Lehmann's bounds on three ¹Σ⁺ and two ³Σ⁺ levels of BH⁴⁺ at R = 1.25 bohr

Two electrons move in the continuum around fixed nuclei: B and H are a distance R apart, where R = 1.25. In atomic units Ĥ = h₁ + h₂ + 1/r₁₂, with h = −∇²/2 − 5/r_B − 1/r_H. Energies omit the nuclear repulsion, 5/1.25 = 4. The point group is C∞v, of whose rotations about the z axis only multiples of 45° are used to sort the states. In each of the sectors ¹Σ⁺ (totally symmetric) and ³Σ⁺, the levels are E₀ ≤ E₁ ≤ …, with each multiplet counted once. Enclose the lowest few together.

Energy bounds are rounded outwards (lower ones and ρ down, upper ones up), and certified gaps are rounded up. Heights above E₀ and their percentages come from the printed bounds.

The states of h below −0.92 are counted by the eigenvalues above 1 of its Birman–Schwinger kernel. Expanding that in 1300 Sturmians, with a bound on the rest, shows that eigenvalue number 31 is at most 0.919, so there are only 30: 10×σ + 6×π + 3×δ + φ. Gaussian orbitals |i⟩ approximate those, and 6×σ + 3×π + δ more allow for correlation. Bounds on their residuals prove h ≥ Σ eᵢ|i⟩⟨i| − 0.92(1 − P), where P projects on all 44. These are the main ones used below, with their radius about the centre of charge, their mean inverse distance from each kind of centre (which shows where they sit) and their e:

orbital | √⟨r²⟩ | ⟨1/r_B⟩ | ⟨1/r_H⟩ | e
1σ | 0.402 | 5.00 | 0.80 | −13.303
2σ | 1.03 | 1.23 | 1.45 | −4.396
3σ | 1.30 | 1.29 | 0.53 | −3.653
4σ | 1.7 | 0.79 | 1.06 | −2.271
5σ | 2.3 | 0.60 | 0.62 | −1.951
6σ | 2.7 | 0.59 | 0.34 | −1.718

Without repulsion a configuration has its bare energy, the sum of its e. A state with an electron outside P is only known to lie above −13.303 − 0.92 = −14.223, a ceiling on every bound from these orbitals. Bazley's projection restores part of the repulsion: by Cauchy–Schwarz, 1/r₁₂ is at least the operator that is (Q r₁₂ Q)⁻¹ on a set Q of configurations and 0 elsewhere, so that replacement lowers every level.

Alone in Q, a configuration is lifted by 1/⟨r₁₂⟩, which is less than its true ⟨1/r₁₂⟩, while the others stay at their bare energies. The lowest few are:

sector | configuration | bare | ⟨r₁₂⟩ | bare + 1/⟨r₁₂⟩ | ⟨1/r₁₂⟩
¹Σ⁺ | (1σ)² | −13.303 − 13.303 = −26.606 | 0.4377 | −24.32 | 3.12
¹Σ⁺ | 1σ 2σ | −13.303 − 4.396 = −17.699 | 1.091 | −16.78 | 1.23
¹Σ⁺ | 1σ 3σ | −13.303 − 3.653 = −16.956 | 1.129 | −16.07 | 1.24
¹Σ⁺ | 1σ 4σ | −13.303 − 2.271 = −15.574 | 1.702 | −14.99 | 0.795
¹Σ⁺ | 1σ 5σ | −13.303 − 1.951 = −15.254 | 2.227 | −14.80 | 0.587
³Σ⁺ | 1σ 2σ | −13.303 − 4.396 = −17.699 | 1.132 | −16.82 | 1.05
³Σ⁺ | 1σ 3σ | −13.303 − 3.653 = −16.956 | 1.161 | −16.09 | 1.03
³Σ⁺ | 1σ 4σ | −13.303 − 2.271 = −15.574 | 1.714 | −14.99 | 0.734
³Σ⁺ | 1σ 5σ | −13.303 − 1.951 = −15.254 | 2.231 | −14.81 | 0.552
³Σ⁺ | 1σ 6σ | −13.303 − 1.718 = −15.021 | 2.475 | −14.62 | 0.521

That projection supplies a ρ ≤ Eₙ. Take the lowest n Ritz functions ψ of K correlated Gaussians, with upper bounds λ and residuals r = (Ĥ − λ)ψ. If their matrix of (Ĥ − x)(Ĥ − ρ) has k negative eigenvalues, then at least k levels lie between x and ρ, so Eₙ₋ₖ > x. That is Lehmann's bound. Even with half its kinetic energy, h is certified to stay above −27. So with T the electrons' kinetic energy and any s > 0, Ĥ + c ≥ (T + s)/2 for c = 54 + s/2. Dividing the product by Ĥ + c gives a weighted bound, in which (ρ + c)μ takes the place of ‖r‖² when x is near λ, for a certified μ ≥ 2⟨r|(T + s)⁻¹|r⟩. For comparison, "one by one" estimates the gap from applying that to single functions from the top down, each taking as its ρ the better of the result for the level above and Bazley's bound on it.

¹Σ⁺ has 16·17/2 (σ⊗σ) + 9·10/2 (π⊗π) + 4·5/2 (δ⊗δ) + 1·2/2 (φ⊗φ) = 192 configurations. With Q made from the lowest orbitals:

orbitals | size of Q | E₀ ≥ | E₁ ≥ | E₂ ≥ | E₃ ≥
1 | 1 | −24.322 | −17.699 | −16.956 | −15.574
2 | 3 | −24.294 | −16.956 | −16.765 | −15.574
4 | 4 | −24.289 | −16.956 | −16.763 | −15.574
5 | 7 | −24.248 | −16.762 | −16.032 | −15.574
8 | 13 | −24.242 | −16.738 | −16.028 | −15.254
13 | 22 | −24.234 | −16.718 | −16.026 | −15.021
18 | 47 | −24.222 | −16.711 | −15.994 | −14.926
30 | 83 | −24.214 | −16.706 | −15.983 | −14.925
37 | 134 | −24.133 | −16.658 | −15.926 | −14.890
44 | 192 | −23.823 | −16.604 | −15.864 | −14.861

Take n = 3, ρ = −14.861, s = 20 and c = 64. In brackets is each Ritz value's gap to its weighted lower bound, with both rounded outwards:

K | λ₀ | λ₁ | λ₂ | seconds
12 | −23.578 (2.473) | −16.393 (7.958) | −15.705 (7.366) | 0.2
24 | −23.627 (0.119) | −16.537 (1.698) | −15.815 (1.484) | 0.4
48 | −23.634 (0.017) | −16.573 (0.213) | −15.832 (0.204) | 0.9
96 | −23.6354 (0.0019) | −16.576 (0.021) | −15.834 (0.022) | 2.9
192 | −23.63559 (0.00021) | −16.5767 (0.0026) | −15.8342 (0.0032) | 9.7
384 | −23.635610 (0.000018) | −16.57679 (0.00032) | −15.83431 (0.00047) | 44

At K = 384, the certified gaps compare with the estimates from the matrix's diagonal alone:

level | ‖r‖²/(ρ − λ) | unweighted gap | μ(ρ + c)/(ρ − λ) | weighted gap | one by one
E₀ | 3.05/8.774610 ≈ 0.35 | 0.35 | 3.03×10⁻⁶·49.139/8.774610 ≈ 1.7×10⁻⁵ | 0.000018 | 2.0×10⁻⁵
E₁ | 3.75/1.71579 ≈ 2.2 | 3.6 | 1.10×10⁻⁵·49.139/1.71579 ≈ 0.00032 | 0.00032 | 0.00071
E₂ | 4.16/0.97331 ≈ 4.3 | 3.0 | 9.11×10⁻⁶·49.139/0.97331 ≈ 0.00046 | 0.00047 | 0.00046

level | leading configurations (uncertified) | best enclosure | height above E₀
E₀ | (1σ)² 98% | [−23.635628, −23.635610] | —
E₁ | 1σ 2σ 95% | [−16.57711, −16.57679] | [7.058500, 7.058838] (±0.0024%)
E₂ | 1σ 3σ 93% | [−15.83478, −15.83431] | [7.800830, 7.801318] (±0.0031%)

³Σ⁺ has 16·15/2 (σ⊗σ) + 9·8/2 (π⊗π) + 4·3/2 (δ⊗δ) = 162 configurations. With Q made from the lowest orbitals:

orbitals | size of Q | E₀ ≥ | E₁ ≥ | E₂ ≥
2 | 1 | −16.956 | −16.816 | −15.574
5 | 3 | −16.813 | −16.085 | −15.574
8 | 7 | −16.794 | −16.083 | −15.254
13 | 13 | −16.779 | −16.080 | −15.021
18 | 34 | −16.774 | −16.055 | −14.944
30 | 63 | −16.770 | −16.047 | −14.944
37 | 109 | −16.739 | −16.010 | −14.914
44 | 162 | −16.714 | −15.983 | −14.896

Take n = 2, ρ = −14.896, s = 20 and c = 64. In brackets is each Ritz value's gap to its weighted lower bound, with both rounded outwards:

K | λ₀ | λ₁ | seconds
8 | −16.529 (8.470) | −15.827 (6.898) | 0.2
16 | −16.665 (1.791) | −15.951 (1.399) | 0.4
32 | −16.701 (0.258) | −15.970 (0.341) | 0.8
64 | −16.7053 (0.0231) | −15.9740 (0.0303) | 1.7
128 | −16.7056 (0.0027) | −15.9743 (0.0036) | 4.8
256 | −16.70571 (0.00042) | −15.97438 (0.00075) | 17

At K = 256, the certified gaps compare with the estimates from the matrix's diagonal alone:

level | ‖r‖²/(ρ − λ) | unweighted gap | μ(ρ + c)/(ρ − λ) | weighted gap | one by one
E₀ | 2.96/1.80971 ≈ 1.6 | 3.7 | 1.53×10⁻⁵·49.104/1.80971 ≈ 0.00042 | 0.00042 | 0.0010
E₁ | 4.67/1.07838 ≈ 4.3 | 2.4 | 1.63×10⁻⁵·49.104/1.07838 ≈ 0.00074 | 0.00075 | 0.00074

Unweighted, λ − ‖r‖²/(ρ − λ) is lower for the top function (about −20.27) than for the first (−18.31), and counting down from ρ gives the lowest bound to E₀.

level | leading configurations (uncertified) | best enclosure | height above E₀
E₀ | 1σ 2σ 97% | [−16.70613, −16.70571] | —
E₁ | 1σ 3σ 96% | [−15.97513, −15.97438] | [0.73058, 0.73175] (±0.080%)